Thermal correlation of the spin-½ Heisenberg antiferromagnet in a field on the quartz net with two types of bond at T = 12

The infinite quartz net has sites A, B and C in each cell (x,y,z). With a bare letter meaning cell 0, the bonds of type 1 are the translates of A–B, A–B(−1,0,0), A–C(−1,0,−1) and A–C(0,−1,−1); those of type 2 are the translates of B–C and B–C(0,−1,0). Each site has Pauli matrices σ = (X, Y, Z), and H is the sum of σᵢ·σⱼ over bonds of type 1, (1/4) σᵢ·σⱼ over bonds of type 2 and −Zᵢ over sites. Bound ⟨Z₁Z₂⟩, where spin 1 is on A and spin 2 is on B, in any equilibrium state at temperature T = 12 that has all of H's symmetries.

Bounds are rounded outwards (lower ones down, upper ones up), unless marked "about". Gaps come from the printed numbers.

In equilibrium no local operator a can lower the free energy, which gives the energy–entropy balance ⟨a†[H,a]⟩/T ≥ ⟨a†a⟩ ln(⟨a†a⟩/⟨aa†⟩). The right side is convex, and so at least its tangent (1 + t)⟨a†a⟩ − c⟨aa†⟩ whenever c ≥ eᵗ.

Number the nearby sites 3 = B(−1,0,0), 4 = C(−1,0,−1), 5 = C(0,−1,−1), 6 = A(1,0,0), 7 = C, 8 = C(0,−1,0). Then [H, X₁] = −2iZ₁Y₂ + 2iY₁Z₂ − 2iZ₁Y₃ + 2iY₁Z₃ − 2iZ₁Y₄ + 2iY₁Z₄ − 2iZ₁Y₅ + 2iY₁Z₅ − 2iY₁ and [H, Z₁] = −2iY₁X₂ + 2iX₁Y₂ − 2iY₁X₃ + 2iX₁Y₃ − 2iY₁X₄ + 2iX₁Y₄ − 2iY₁X₅ + 2iX₁Y₅, and so on. Symmetry, with complex conjugation, reduces the averages needed below to m₁ = ⟨Z₁Z₂⟩, m₂ = ⟨X₁X₂⟩, m₃ = ⟨X₂X₇⟩, m₄ = ⟨Z₂Z₇⟩, m₅ = ⟨Z₁Z₆⟩, m₆ = ⟨Z₁Z₇⟩, m₇ = ⟨Z₁Z₈⟩, m₈ = ⟨Z₂Z₃⟩, m₉ = ⟨Z₂Z₄⟩, m₁₀ = ⟨Z₂Z₅⟩, m₁₁ = ⟨Z₂⟩ and m₁₂ = ⟨Z₁⟩. Each inequality is scaled to whole numbers.

For an upper bound:
a = X₁X₂ + Y₁Y₂ has ⟨a†a⟩ = 2 − 2m₁, ⟨aa†⟩ = 2 − 2m₁ and ⟨a†[H,a]⟩ = −16m₁ − 16m₂ − 2m₃ − 2m₄ + 4m₅ + m₆ + m₇ + 4m₈ + 4m₉ + 4m₁₀, and with t = 0, c = 1 gives −16m₁ − 16m₂ − 2m₃ − 2m₄ + 4m₅ + m₆ + m₇ + 4m₈ + 4m₉ + 4m₁₀ ≥ 0.
a = X₂ − X₁Z₂ + iY₁ − iZ₁Y₂ has ⟨a†a⟩ = 4 + 4m₁, ⟨aa†⟩ = 4 − 4m₁ and ⟨a†[H,a]⟩ = −8 − 24m₁ − 32m₂ − 4m₃ − 2m₄ − 4m₅ − m₆ − m₇ − 4m₈ − 4m₉ − 4m₁₀, and with t = 1/8, c = 17/15 gives −38 − 662m₁ − 160m₂ − 20m₃ − 10m₄ − 20m₅ − 5m₆ − 5m₇ − 20m₈ − 20m₉ − 20m₁₀ ≥ 0.
a = X₂ + X₁ − iY₁Z₂ − iZ₁Y₂ has ⟨a†a⟩ = 4 + 4m₁, ⟨aa†⟩ = 4 − 4m₁ + 8m₂ and ⟨a†[H,a]⟩ = −16m₁ − 32m₂ − 4m₃ − 2m₄ − 4m₅ − m₆ − m₇ − 4m₈ − 4m₉ − 4m₁₀ + 8m₁₁ + 8m₁₂, and with t = 1/4, c = 9/7 gives 12 − 964m₁ + 640m₂ − 28m₃ − 14m₄ − 28m₅ − 7m₆ − 7m₇ − 28m₈ − 28m₉ − 28m₁₀ + 56m₁₁ + 56m₁₂ ≥ 0.
The positive operator (1 − Z₇)(1 − Z₂) gives 1 + m₄ − 2m₁₁ ≥ 0.
Added with weights 53, 7, 3, 83, these make −147 − 8374m₁ − 48m₂ − 330m₃ − 135m₄ − 12m₅ − 3m₆ − 3m₇ − 12m₈ − 12m₉ − 12m₁₀ + 2m₁₁ + 168m₁₂ ≥ 0. As no m exceeds 1 in size, m₁ ≤ 295/4187, about 0.070.

Imposing this for every a on k connected sites, at 12 equally spaced t up to ±0.6875, with stationarity and positive density matrices on k + 1 sites, is a semidefinite program. Gaps are relative to the size of the last interval's midpoint, −0.0895.
k | shapes of k sites | unknown averages | m₁ ≥ | m₁ ≤ | gap | time
1 | 2 | 6 | −1.000 | 0.338 | 1495% | 0.1 s
2 | 2 | 43 | −0.207 | −0.026 | 202% | 0.3 s
3 | 7 | 383 | −0.129 | −0.050 | 88% | 28 s

At k = 2, the range is [−1.000, 1.000] without the balance inequalities, [−0.431, −0.018] with only the negative t, [−0.212, −0.024] with only the positive t, and [−0.213, −0.021] with four t up to ±0.5625. Leaving out stationarity changes neither end by as much as 0.001. At other temperatures, with the t spaced to suit, it is [−0.027, −0.016] at T = 48, [−0.067, −0.025] at T = 24, [−0.489, 0.009] at T = 6 and [−0.819, 0.096] at T = 3.